Bounds on the spread of a 3σ hole in beryllium oxide

Beryllium oxide, BeO, has a bond of 1.33 Å, with z pointing from Be to O. Ĥ is the Coulomb Hamiltonian of 8 electrons (4 more are frozen) in 8 orbitals: 3σ² 4σ² 1π⁴ of Hartree–Fock (RHF) in cc-pVTZ, and the 4 virtual combinations closest to the ANO-RCC-MB space. Its rounded integrals define a finite-basis problem, not the continuum one. Energies are in eV, with totals counted from E(RHF) = −89.443 Eh. The Fock levels are 3σ −31.29 (80% on O), 4σ −12.48 (95% on O), 1π −10.51 (80% on O), 5σ −1.03 (98% on Be), 2π 5.70 (80% on Be) and 6σ 13.99 (77% on Be). Percentages are uncertified weights of orbitals on atoms and, below, of vectors in excitations i → a of the RHF determinant (only the largest are listed).

ψ is the lowest of 492 ¹A₁ states (in C₂v). An electron is suddenly removed from 3σ. Bound the probability F(t) that the ion is left less than t above ψ, from k Lanczos steps on the normalized hole state. Their diagonal and off-diagonal elements a_k and b_k are fixed by its first 2k energy moments (ψ comes from an untimed, verified diagonalization). Bounds are rounded outwards. Widths are taken from the printed bounds; other table entries, intermediate steps and diagnostics use unrounded values.

The 3σ spin orbital has occupation 0.9957, and its hole spreads over 616 ²A₁ states with mean a₁ = 33.411, against Koopmans' 31.29. The variance, b₁² = 8.425², is 54% 3σ 1π → 2π, 16% 3σ² → 6σ and 11% 3σ 4σ → 5σ. By Cantelli, F(25) ≤ 8.425²/(8.425² + 8.411²) ≈ 0.501 and F(49) ≥ 15.589²/(8.425² + 15.589²) ≈ 0.773.

With a₂ = 54.479 and b₂ = 16.953, the orthonormal polynomials at t = 37 are p₁ = 3.589/8.425 = 0.4260 and p₂ = (−17.479×0.4260 − 8.425)/16.953 = −0.9362. So a line at 37 can hold at most 1/(1 + 0.4260² + 0.9362²) ≈ 0.486. It does so when the Lanczos matrix is extended to 3×3 with the diagonal element 37 − 16.953×0.4260/(−0.9362) ≈ 44.7, which gives the rounded weights 0.4773 at 27, 0.4859 at 37 and 0.0368 at 68.6. By the Chebyshev–Markov–Stieltjes inequalities, its weight below t, without and with that line, encloses the true one: F(37) is in [0.477, 0.964]. No gap is needed.

The chain goes on with (a, b) = (68.3, 24.5), (69.5, 35.6), …, and 32 steps take 9 ms. The table bounds F(t), and its last row the most that any cell of a fine partition of the energy axis can hold:
t | k = 1 | k = 2 | k = 4 | k = 8 | k = 16 | k = 32
25 | [0, 0.501] | [0, 0.284] | [0, 0.148] | [0.001, 0.079] | [0.007, 0.045] | [0.011, 0.034]
29 | [0, 0.785] | [0, 0.737] | [0, 0.728] | [0.002, 0.674] | [0.015, 0.471] | [0.026, 0.269]
31 | [0, 0.925] | [0.001, 0.917] | [0.091, 0.855] | [0.210, 0.824] | [0.416, 0.805] | [0.602, 0.790]
33 | [0, 0.998] | [0.107, 0.947] | [0.322, 0.889] | [0.517, 0.841] | [0.687, 0.813] | [0.749, 0.798]
35 | [0.034, 1] | [0.309, 0.957] | [0.485, 0.912] | [0.638, 0.859] | [0.745, 0.821] | [0.773, 0.806]
37 | [0.153, 1] | [0.477, 0.964] | [0.585, 0.932] | [0.694, 0.879] | [0.768, 0.830] | [0.785, 0.815]
41 | [0.447, 1] | [0.670, 0.975] | [0.702, 0.962] | [0.751, 0.930] | [0.790, 0.865] | [0.803, 0.838]
49 | [0.773, 1] | [0.816, 0.995] | [0.840, 0.989] | [0.862, 0.983] | [0.911, 0.975] | [0.940, 0.971]
any one line | ≤ 1 | ≤ 0.93 | ≤ 0.81 | ≤ 0.79 | ≤ 0.76 | ≤ 0.73

Diagonalization (uncertified) finds the main lines 0.051 at 27.72 (69% 1π² → 6σ), 0.70 at 29.95 (78% 3σ hole), 0.030 at 45.34 (35% 4σ² 1π → 2π 6σ) and 0.060 at 46.00 (32% 3σ 1π → 2π). The widest interval left, at t = 29, is 0.95 eV from the line at 29.95. By k = 32, at least 27% of the 3σ hole is provably outside its strongest line.

For each hole, the same bounds on F at a window's two ends bound the weight in it:
hole | occupation | a₁ | b₁ | k | heaviest Ritz line | window | weight in it
3σ | 0.996 | 33.41 | 8.43 | 32 | 0.550 at 30.21 | 28 to 32 | [0.621, 0.770]
4σ | 0.970 | 14.42 | 7.70 | 32 | 0.790 at 11.06 | 9 to 13 | [0.789, 0.791]
1π | 0.969 | 12.76 | 7.03 | 32 | 0.808 at 10.00 | 8 to 12 | [0.808, 0.809]